Two-photon Rabi model with a Stark term: lowest level of a sector

A doublet (σz = ±1, σ₊ = σ₋† = |↑⟩⟨↓|) couples to an untruncated oscillator a. In units of a's quantum,
H = a†a + 0.5σz − 0.1σz a†a + 0.3(a² + a†²)(σ₊ + σ₋).
Enclose the lowest energy E among the states that H connects to |0,↑⟩ (no quanta).

Bounds are rounded outwards (lower ones down, upper ones up). Gaps, misses and percentage errors come from the printed numbers.

a²σ₋ annihilates |0,↑⟩, and a†²σ₋ and a†²σ₊ alternately generate |0,↑⟩, |2,↓⟩, |4,↑⟩, |6,↓⟩, |8,↑⟩, …. In this chain d(n) = ⟨n|H|n⟩ and β(n) = ⟨n−1|H|n⟩², counting sites from 0.
|4j,↑⟩: d(2j) = 4j + 0.5 − 0.1(4j) = 3.6j + 0.5, β(2j) = 0.09(4j)(4j−1).
|4j+2,↓⟩: d(2j+1) = (4j+2) − 0.5 + 0.1(4j+2) = 4.4j + 1.7, β(2j+1) = 0.09(4j+2)(4j+1).
Thus d = 0.5, 1.7, 4.1, 6.1, 7.7, 10.5, 11.3, 14.9, … and β = 0, 0.18, 1.08, 2.7, 5.04, 8.1, 11.88, 16.38, ….

For any weight q > 0, a link can lower the energy by at most qψ(n)² + (β/q)ψ(n−1)², by a completed square. So H ≥ diag R, with R(n) = d(n) − q(n) − β(n+1)/q(n+1) and q(0) = 0. The weights q(2j) = 0.5(4j) and q(2j+1) = 0.4(4j+2) give
R(2j) = 3.6j + 0.5 − 0.5(4j) − 0.225(4j+1) = 0.7j + 0.275,
R(2j+1) = 4.4j + 1.7 − 0.4(4j+2) − 0.18(4j+3) = 2.08j + 0.36.
So R = 0.275, 0.36, 0.975, 2.44, 1.675, … and E ≥ R(0) = 0.275.

Now keep sites 0 to 4 exact. For the tail, q(2j) = 0.75(4j) and q(2j+1) = 0.75(4j+2) give
R(2j) = 3.6j + 0.5 − 0.75(4j) − 0.12(4j+1) = 0.12j + 0.38,
R(2j+1) = 4.4j + 1.7 − 0.75(4j+2) − 0.12(4j+3) = 0.92j − 0.16.
Beyond site 4, R(n) ≥ R(6) = 0.74 ≥ x = 0.3266, so there the pivots of H − x, eliminated inwards by p(n) = d(n) − x − β(n+1)/p(n+1), are at least q(n). From q(5) = 7.5, rounding down:
p(4): 7.3734 − 8.1/7.5 → 6.2934
p(3): 5.7734 − 5.04/6.2934 → 4.9725
p(2): 3.7734 − 2.7/4.9725 → 3.2304
p(1): 1.3734 − 1.08/3.2304 → 1.039
p(0): 0.1734 − 0.18/1.039 → 0.0001
All are positive, so E ≥ 0.3266. The state ψ = (100, −41, 13, −4, 1) has Σψ² = 11867 and Σdψ² = 5000 + 2857.7 + 692.9 + 97.6 + 7.7 = 8655.9, and the links subtract 2(4100√0.18 + 533√1.08 + 52√2.7 + 4√5.04) ≥ 4775.6, so ⟨H⟩ ≤ (8655.9 − 4775.6)/11867 ≤ 0.327.

The coupling lowers the level by S = d(0) − E ≈ 0.173. Each row is a separate certificate, whose pivots keep more digits than the worked ones.
last site kept | lower (pivots) | upper (chain cut there) | gap/S | time
1 | 0.323 | 0.366 | 0.25 | 3 ms
2 | 0.3258 | 0.3334 | 0.044 | 2 ms
3 | 0.3266 | 0.3279 | 0.0075 | 2 ms
5 | 0.326775 | 0.326798 | 1.3e-4 | 3 ms
6 | 0.3267764 | 0.3267799 | 2.0e-5 | 3 ms
8 | 0.326777142 | 0.326777200 | 3.4e-7 | 4 ms

The bound 0.275 misses by 30% of S, of which 50% is ⟨R⟩ − R(0) and 50% the dropped squares. Uncertified, ⟨a†a⟩ ≈ 0.350 and ⟨σz⟩ ≈ 0.716.

Second-order perturbation theory about site 0 gives 0.5 − 0.18/1.2 ≈ 0.3500, which is too high by 13% of S. Fourth order adds (0.18/1.2²)(0.18/1.2 − 1.08/3.6) ≈ −0.0188, and the sum, 0.3312, is too high by 2.6% of S. Without the even links (rotating-wave approximation) the lowest level is in the pair |0,↑⟩, |2,↓⟩, at 1.1 − √(0.6² + 0.18) ≈ 0.3652, which is too high by 22% of S.

With the couplings scaled by λ, new round weights, and the miss and S taken from each row's upper bound:
λ | bound from the least R | E | its miss/S
0.25 | 0.48875 | [0.49055, 0.49056] | 19%
0.5 | 0.45500 | [0.46127, 0.46128] | 16%
1.5 | −0.550 | [−0.022, −0.021] | 102%